The ground-state spin of Mn₁₀ as a 10-site fragment of the face-centred cubic lattice

Sites 1, 6, 9, 10 are Mn³⁺ (s = 2); sites 2, 3, 4, 5, 7, 8 are Mn⁴⁺ (s = 3/2). H = Σ J Sᵢ·Sⱼ over 17 bonds (model values, cm⁻¹):
J = 30 on 1–3, 1–7, 4–6, 6–8, 7–9, 7–10, 8–9, 8–10
J = 20 on 2–3, 3–4, 3–7, 3–8, 4–5, 4–7, 4–8, 7–8
J = 6 on 9–10
Without diagonalizing, which total spin from 0 to 17 has the least energy E(S)? M is the total Sᶻ.

Bounds are rounded outwards (lower ones down, upper ones up). Differences and the percentage come from the printed bounds.

Lieb–Mattis fails on the loop 1–3–7–1, with its 3 antiferromagnetic bonds. A best collinear state turns 2, 4, 7, 8 down and frustrates 1–3, 4–7, 4–8, 7–8, 9–10, for an energy −1104 + 2×249 = −606 and |M| = 5. Others tie with it at |M| = 1.

S(A) sums the spins on the sites A, and a ⊗ b → c gives the sizes of two spins and of their sum. In a coupled state Sᵢ acts as gᵢS(A) (projection theorem), with g = 1 at first. Joining A to B adds the energy K times the product S(A)·S(B), where K = Σ J gᵢgⱼ over the bonds between them:
  Align S(1,4) to 7/2: g = 3/7 for s = 3/2 and 4/7 for s = 2.
  Align S(3,6) to 7/2: g = 3/7 for s = 3/2 and 4/7 for s = 2.
  Align S(5,7) to 3: g = 1/2.
  Align S(9,10) to 4: g = 1/2, inner bonds 6×4 = 24.
  S₂ with S(3,6), 3/2 ⊗ 7/2 → 2: product (6 − 3.75 − 15.75)/2 = −6.75, K = 20×(3/7) = 60/7, energy −405/7; g scales by (3.75 − 6.75)/6 = −1/2 and 3/2.
  S(1,4) with S(2,3,6), 7/2 ⊗ 2 → 3/2: product (3.75 − 15.75 − 6)/2 = −9, K = 30×(4/7)×(9/14) + 20×(3/7)×(9/14) + 30×(3/7)×(6/7) = 1350/49, energy −12150/49; g scales by (15.75 − 9)/3.75 = 9/5 and −4/5.
  S₈ with S(9,10), 3/2 ⊗ 4 → 5/2: product (8.75 − 3.75 − 20)/2 = −7.5, K = 2×30×(1/2) = 30, energy −225; g scales by (3.75 − 7.5)/8.75 = −3/7 and 10/7.
  S(1,2,3,4,6) with S(8,9,10), 3/2 ⊗ 5/2 → 4: product (20 − 3.75 − 8.75)/2 = 3.75, K = 20×(−18/35)×(−3/7) + 20×(−3/7)×(27/35) + 30×(−24/35)×(−3/7) = 324/49, energy 1215/49; g scales by (3.75 + 3.75)/20 = 3/8 and 5/8.
  S(1,2,3,4,6,8,9,10) with S(5,7), 4 ⊗ 3 → 1: product (2 − 20 − 12)/2 = −15, K = 30×(27/70)×(1/2) + 20×(−27/140)×(1/2) + 2×20×(81/280)×(1/2) + 20×(−15/56)×(1/2) + 2×30×(25/56)×(1/2) = 285/14, energy −4275/14.
So min E ≤ 24 − 405/7 − 12150/49 − 225 + 1215/49 − 4275/14 = −77163/98, with S = 1. A matrix-product state certifies E(3) ≤ −866.05. Any sector with a lower bound above that is out.

Split H − 100M into solvable pieces, whose minima add up to a lower bound. M′ is a piece's own M:
  6 S₁·S₇ − 9M′ is least at 2 ⊗ 3/2 → 1/2: 6×(−4.5) − 9×(1/2) = −31.5; likewise S₆·S₈
  2 S₂·S₃ − 5M′ is least at 3/2 ⊗ 3/2 → 2: 2×(−0.75) − 5×2 = −11.5; likewise S₄·S₅
  4 S₃·S₄ − 4M′ is least at 3/2 ⊗ 3/2 → 0: 4×(−3.75) − 4×0 = −15
  −14 S₉·S₁₀ is least at 2 ⊗ 2 → 4: 14×(−4) = −56
  18 S₃·S(1,2) − 72M′ is least at 3/2 ⊗ 7/2 → 3: 18×(−3.75) − 72×3 = −283.5; likewise S₄·S(5,6)
  8 S₇·S(1,4) is least at 3/2 ⊗ 7/2 → 2: 8×(−6.75) = −54; likewise S₈·S(3,6)
  8 S₇·S(9,10) − 28M′ is least at 3/2 ⊗ 4 → 5/2: 8×(−7.5) − 28×(5/2) = −130; likewise S₈·S(9,10)
  2 S₇·S(1,4,9) is least at 3/2 ⊗ 11/2 → 4: 2×(−9.75) = −19.5; likewise S₇·S(1,4,10), S₈·S(3,6,9) and S₈·S(3,6,10)
  6 S(1,3,7)² − 19M′ is least at spin 1: 6×2 − 19×1 = −7; likewise S(4,6,8)²
  4 S(3,4,7)² is least at spin 1/2: 4×0.75 = 3; likewise S(3,4,8)²
  10 S(7,8,9,10)² − 44M′ is least at spin 2: 10×6 − 44×2 = −28
Bonds in several pieces get their full J: 18 + 12 = 30 on 1–3; 12 + 8 + 6 + 2×2 = 30 on 1–7; 18 + 2 = 20 on 2–3; 2×8 + 4 = 20 on 3–4; 12 + 8 = 20 on 3–7; 2×8 + 2×2 = 20 on 3–8; 20 + 8 + 2 = 30 on 7–9; 20 − 14 = 6 on 9–10 (and bonds equivalent by symmetry). The pieces' fields total 72 + 19 + 9 = 100 on 1, 6; 72 + 5 = 77 on 2, 5; 72 + 19 + 5 + 4 = 100 on 3, 4; 44 + 28 + 19 + 9 = 100 on 7, 8; 44 + 2×28 = 100 on 9, 10. The field missing on single spins costs at most 2×23×(3/2) = 69. Subtract the squares' s(s+1) terms, 447. The sum is −2×31.5 − 2×11.5 − 15 − 56 − 2×283.5 − 2×54 − 2×130 − 4×19.5 − 2×7 + 2×3 − 28 − 69 − 447 = −1722, so at M = S, E(S) ≥ −1722 + 100S. That reaches −866.05 at S ≈ 8.56, and excludes S ≥ 9.

A moment bound minimizes ⟨H⟩ requiring only ⟨O†O⟩ ≥ 0 for spin polynomials O of a given degree (at degree 3, scalars and vectors on connected sites), and that S² acts as S(S+1) in the moments used. Optimality adds two facts about a sector's lowest state: ⟨[H, Sᵢ·Sⱼ×Sₖ]⟩ = 0, and ⟨[O, [H, O]]⟩ ≥ 0 for O = Σ c Sᵢ·Sⱼ. Certified bounds on E(S) (costs are for S = 3), with a dash where one wasn't run:
S | multiplets | degree 1 (21 moments, <0.1 s) ≥ | degree 2 (408, 0.2 s) ≥ | + optimality (408, 0.6 s) ≥ | + degree 3 (1968, 6 s) ≥ | trial ≤
0 | 7550 | −1108.84 | −847.44 | – | – | –
1 | 21,390 | −1139.35 | −865.17 | – | – | −787.37
2 | 31,781 | −1150.45 | −874.97 | −872.95 | −866.42 | −864.51
3 | 37,409 | −1153.64 | −877.38 | −875.04 | −868.08 | −866.05
4 | 38,085 | −1149.98 | −873.37 | −870.96 | −863.52 | −861.60
5 | 34,645 | −1139.65 | −863.02 | – | – | –
6 | 28,569 | −1122.01 | −843.52 | – | – | –
7 | 21,489 | −1095.50 | −807.38 | – | – | –
8 | 14,767 | −1057.32 | −750.63 | – | – | –
The spins not listed are already excluded.

Degree 1 removes none; degree 2 removes S = 0, 1 and 5 to 8; optimality removes none; degree 3 removes S = 4. E(3) is enclosed to 2.03 cm⁻¹ (0.23% of 866.05). The bounds don't decide between S = 2 and 3. The trial energy for S = 2 is 1.54 cm⁻¹ above that for 3, and E(2) is enclosed to 1.91. The collinear 1 and 5 are ruled out.

Uncertified mean ⟨Sᶻᵢ⟩ at M = S = 3 in the last relaxation (trial state in brackets): 0.77 (0.77) on {1,6}, −0.13 (−0.13) on {2,5}, 0.15 (0.15) on {3,4}, −0.97 (−0.97) on {7,8}, 1.68 (1.68) on {9,10}.